Error bounds on the electron repulsion of triplet NaP

NaP has a bond of 2.66 Å, with z pointing from Na to P. Ĥ is the Coulomb Hamiltonian of 6 electrons (20 more are frozen) in 9 orbitals: 7σ² 8σ² 3π² of Hartree–Fock (ROHF) in cc-pVTZ, and the 5 virtual combinations with the largest summed exchange integrals with them. Its rounded integrals define a finite-basis problem, not the continuum one. Energies are in mEh, with totals counted from E(ROHF) = −502.578 Eh. The spin-averaged Fock levels are 7σ −624 (89% on P), 8σ −243 (87% on P), 3π −88 (96% on P), 9σ 756, 4π 772 and 1δ 801. Percentages are uncertified weights of orbitals on atoms and, below, of vectors in excitations i → a of the ROHF determinant (only the largest are listed).

ψ is the lowest of 852 ³A₂ states (in C₂v), and A is the electron repulsion, Σ1/r_ij over pairs of the 6 active electrons (in Eh). Operators are projected on these states. Enclose ⟨A⟩ in ψ from the means E, a and standard deviations σ, Δ of Ĥ, A in trial states φ: Ritz vectors in the Hartree–Fock determinant's Krylov spaces. A sharp floor under the second level may be used. Bounds are rounded outwards. Widths are taken from the printed bounds; other table entries, intermediate steps and diagnostics use unrounded values.

As an exception, ratios quoted in the text come from the printed numbers. Bounds on sin θ are rounded up, and the worst-case cos θ down.

On the ³A₂ states, verified factorizations give A₋ = 5.01 ≤ A ≤ A₊ = 7.27. The determinant's Δ² = 0.325² is 17% 7σ → 1δ, 13% 8σ 3π → 4π 1δ and 12% 8σ 3π → 9σ 4π, and its σ² = 307² is 18% 7σ → 1δ, 15% 8σ 3π → 4π 1δ and 13% 8σ 3π → 9σ 4π. The second ³A₂ level (56% 8σ → 9σ), rounded down, is β = 545. A verified Cholesky factorization of Ĥ − β plus a rank-one term proves that only ψ lies below it (this step needs the whole matrix, and is not timed below).

Write ψ = φ cos θ + χ sin θ, with χ ⊥ φ. Any admixture of levels above β adds to the spread of φ's energy, so (Temple, Eckart) tan θ ≤ σ/(β − E), which for Krylov 2 is 87.11/(545 + 57.9): at worst, sin θ = 0.1431 and cos θ = 0.9897. If B ⪰ 0 has mean b in φ, Cauchy–Schwarz gives ⟨B⟩ ≥ ⟨ψ|B|φ⟩²/b ≥ (b cos θ − Δ sin θ)²/b for a positive bracket (Weinhold). Here a = 5.126 and Δ = 0.2117. For B = A − 5.01 the bracket is 0.116×0.9897 − 0.2117×0.1431 = 0.085, so ⟨A⟩ ≥ 5.01 + 0.085²/0.116 ≈ 5.07. For B = 7.27 − A the bracket is 2.144×0.9897 − 0.2117×0.1431 = 2.092, so ⟨A⟩ ≤ 7.27 − 2.092²/2.144 ≈ 5.23.

The same steps for each trial state, with the milliseconds taken to find it, give:
φ | dimension | ms | E | σ | a | Δ | sin θ ≤ | lower | upper
ROHF | 1 | <0.1 | 0.0 | 307 | 5.215 | 0.325 | 0.491 | A₋ | 5.98
Krylov 2 | 2 | 1 | −57.9 | 87.1 | 5.126 | 0.212 | 0.144 | 5.07 | 5.23
Krylov 4 | 4 | 2 | −61.9 | 14.8 | 5.117 | 0.209 | 0.0244 | 5.107 | 5.129
Krylov 6 | 6 | 3 | −61.9 | 2.47 | 5.1170 | 0.210 | 0.00407 | 5.1152 | 5.1188
Krylov 8 | 8 | 3 | −62.0 | 0.538 | 5.11700 | 0.210 | 0.000887 | 5.11662 | 5.11738
Krylov 12 | 12 | 5 | −62.0 | 0.0204 | 5.117018 | 0.210 | 3.36×10⁻⁵ | 5.117003 | 5.117032

The ROHF value, 5.2149783, is first excluded by Krylov 4, and Krylov 12 proves that correlation in this space lowers ⟨A⟩ by 0.097946 to 0.097976 Eh. The width at Krylov 12 is 0.030% of 0.0980, the distance from ROHF's 5.2150 to the uncertified true 5.1170.

Diagonalization (uncertified) gives E₀ = −61.95 and ⟨A⟩ = 5.1170181, and locates the slack. For some of the trial states, the table compares the bound on sin θ that an exact E₀ would allow with the true value, and then shows what the error χ is made of and how much it changes ⟨A⟩:
φ | E − E₀ | Eckart's √((E − E₀)/(β − E₀)) | true sin θ | χ | unsigned cosine of χ and (A − a)φ | linear term, sin 2θ ⟨χ, Aφ⟩ | ⟨A⟩ − a
Krylov 2 | 4.1 | 0.083 | 0.053 | 50% doubles | 0.43 | −0.0097 | −0.0086
Krylov 4 | 0.096 | 0.013 | 0.0077 | 55% doubles | 0.075 | −0.00024 | −0.00021
Krylov 6 | 0.0032 | 0.0023 | 0.0016 | 52% doubles | 0.088 | 5.9×10⁻⁵ | 6.0×10⁻⁵
Krylov 8 | 0.00012 | 0.00044 | 0.00026 | 41% doubles | 0.20 | 2.2×10⁻⁵ | 2.2×10⁻⁵

At Krylov 4, the bound on sin θ is 3.2 times the truth: it allows for an error only 607 above E₀, while the root-mean-square excitation is 1910.

With Krylov 12's sin θ ≤ 3.36×10⁻⁵, other observables are bounded too:
observable | range | ROHF | a | Δ | lower | upper
kinetic energy, ½Σp² over the 6 active electrons (in Eh) | [6.83, 10.77] | 8.212 | 8.229111 | 0.521 | 8.229075 | 8.229146
dipole moment μ_z, Σqz over all charges q, about the centre of nuclear charge (in D) | [−25.6, 5.7] | −8.4274 | −8.47180 | 4.70 | −8.47212 | −8.47148

Varying Na–P, with new orbitals, Krylov 12 gives:
Na–P | β − E | σ | sin θ ≤ | range | a | Δ | lower | upper
2.30 Å | 618 | 0.0211 | 3.41×10⁻⁵ | [5.08, 7.22] | 5.185385 | 0.193 | 5.185371 | 5.185398
2.66 Å | 607 | 0.0204 | 3.36×10⁻⁵ | [5.01, 7.27] | 5.117018 | 0.210 | 5.117003 | 5.117032
3.10 Å | 590 | 0.0374 | 6.34×10⁻⁵ | [4.89, 7.34] | 5.037218 | 0.251 | 5.037186 | 5.037251
3.60 Å | 572 | 0.0475 | 8.31×10⁻⁵ | [4.75, 7.4] | 4.959884 | 0.299 | 4.959834 | 4.959934
4.30 Å | 554 | 0.0573 | 0.000104 | [4.59, 7.45] | 4.87320 | 0.357 | 4.87312 | 4.87327

So ⟨A⟩ falls at each step from 2.30 Å to 4.30 Å.